Temple and Lehmann bounds for a Coulomb potential with delayed screening in the s wave

In the continuum in three dimensions, H = −½∇² + V(r) in atomic units, with V(r) = −(1/r + 0.1)e^(−0.1r). Bound the lowest level E with ℓ = 0, using N-term polynomials in r times r e^(−r) or in r² times r e^(−0.3r²) as reduced radial functions. Errors are relative to the binding energy.

Bounds are rounded outwards (lower ones down, upper ones up). Errors and the gap come from the printed numbers; errors marked "under" are worst cases, rounded up.

Temple's bound, E ≥ ⟨H⟩ − σ²/(ρ − ⟨H⟩) with σ² = ⟨H²⟩ − ⟨H⟩², follows from (H − E)(H − ρ) ≥ 0. It needs a ρ above ⟨H⟩ and no higher than the rest of this sector's spectrum. Interval arithmetic shows V ≥ −1/r. That Coulomb potential, a constant plus ½[−b/r] with b = 2, adds ½[−b²/(2n + 2)²] to that constant for n nodes. It therefore has its second level at ½[−(2/4)²] ≈ −0.1250, so take ρ = −0.125. For reference, node counting gives −0.493433722 < E < −0.493433721. The tables give the N-term Ritz upper bound, that state's variance and Temple bound, and Lehmann's lower bound. Brackets give errors from the middle of the node count's interval.

For u = r e^(−r), Hu/u = 1/r − 0.5 − e^(−0.1r)/r − 0.1e^(−0.1r). ⟨1/r⟩ = 1, ⟨e^(−0.1r)/r⟩ = 400/441 ≈ 0.907029478 and ⟨e^(−0.1r)⟩ = 8000/9261 ≈ 0.863837599, so ⟨H⟩ ≈ −0.493413238. The square is 1/r² − 1/r + 0.25 − 2e^(−0.1r)/r² + 0.8e^(−0.1r)/r + 0.1e^(−0.1r) + e^(−0.2r)/r² + 0.2e^(−0.2r)/r + 0.01e^(−0.2r), so ⟨H²⟩ ≈ 2.00000000000 − 1.00000000000 + 0.25000000000 − 3.80952380952 + 0.72562358277 + 0.08638375985 + 1.81818181818 + 0.16528925620 + 0.00751314801 ≈ 0.2434677555 and σ² ≈ 0.000011132. Temple subtracts 0.000011132/0.36841 ≈ 0.00003022.
With u normalized and ru added, the matrices of 1, H and H² are S ≈ [[1, 1.5], [1.5, 3]], H ≈ [[−0.493413, −0.737243], [−0.737243, −0.969112]] and G ≈ [[0.243468, 0.364423], [0.364423, 1.23181]]. From the unrounded entries, Ritz's equation is λ² + 0.316829824λ − 0.0871396297 ≈ 0. Lehmann's bound, the best Temple bound in the span, is the root below ρ of det(G − ρH − λ(H − ρS)), here λ² − 2.61387534λ − 1.53327411 ≈ 0.
N | Ritz | its σ² | its Temple bound | Lehmann
1 | −0.4934132 (0.0042%) | 0.00001113 | −0.4934435 (0.0020%) | −0.4934435 (0.0020%)
2 | −0.4934297 (0.00082%) | 0.0000203 | −0.493485 (0.010%) | −0.4934402 (0.0013%)
3 | −0.493433667 (0.000011%) | 3.64×10⁻⁷ | −0.49343466 (0.00019%) | −0.493433790 (0.000014%)
4 | −0.49343372165 (under 2×10⁻⁷%) | 1.20×10⁻⁹ | −0.4934337250 (7.1×10⁻⁷%) | −0.4934337221 (under 3×10⁻⁷%)
At N = 4, the Ritz state's innermost 1% of probability carries 80% of σ², and its outermost 1% carries 4%.

For u = r e^(−0.3r²), Hu/u = 0.9 − 0.18r² − e^(−0.1r)/r − 0.1e^(−0.1r). ⟨r²⟩ = 5/2 = 2.5, ⟨e^(−0.1r)/r⟩ ≈ 0.780925 and ⟨e^(−0.1r)⟩ ≈ 0.866059, so ⟨H⟩ ≈ −0.417531. The square is 0.81 − 0.324r² + 0.0324r⁴ − 1.8e^(−0.1r)/r − 0.18e^(−0.1r) + 0.36r e^(−0.1r) + 0.036r²e^(−0.1r) + e^(−0.2r)/r² + 0.2e^(−0.2r)/r + 0.01e^(−0.2r), so ⟨H²⟩ ≈ 0.8100 − 0.8100 + 0.3375 − 1.4057 − 0.1559 + 0.4426 + 0.0743 + 1.0434 + 0.1400 + 0.0075 ≈ 0.4837 and σ² ≈ 0.3094. Temple subtracts 0.3094/0.2925 ≈ 1.058.
Adding r²u gives S ≈ [[1, 2.5], [2.5, 10.4167]], H ≈ [[−0.417531, −1.06064], [−1.06064, −1.31525]] and G ≈ [[0.483735, 0.703597], [0.703597, 3.07772]]. From the unrounded entries, Ritz's equation is λ² + 0.0867194λ − 0.138192 ≈ 0. Lehmann's is λ² − 0.00632296λ − 1.67516 ≈ 0.
N | Ritz | its σ² | its Temple bound | Lehmann
1 | −0.417 (15%) | 0.309 | −1.476 (199%) | −1.476 (199%)
2 | −0.4176 (15%) | 0.304 | −1.457 (195%) | −1.292 (162%)
3 | −0.461 (6.6%) | 0.2858 | −1.312 (166%) | −1.001 (103%)
4 | −0.4629 (6.2%) | 0.2967 | −1.341 (172%) | −0.956 (94%)
6 | −0.475 (3.7%) | 0.294 | −1.315 (166%) | −0.834 (69%)
8 | −0.480 (2.7%) | 0.288 | −1.292 (162%) | −0.764 (55%)
At N = 8 (1.7 s), the Ritz state's innermost 1% of probability carries 82% of σ², and its outermost 1% carries 1%.

With ρ = −0.125, the tables give at best −0.4934337221 ≤ E ≤ −0.49343372165, a gap of 9.1×10⁻⁸%.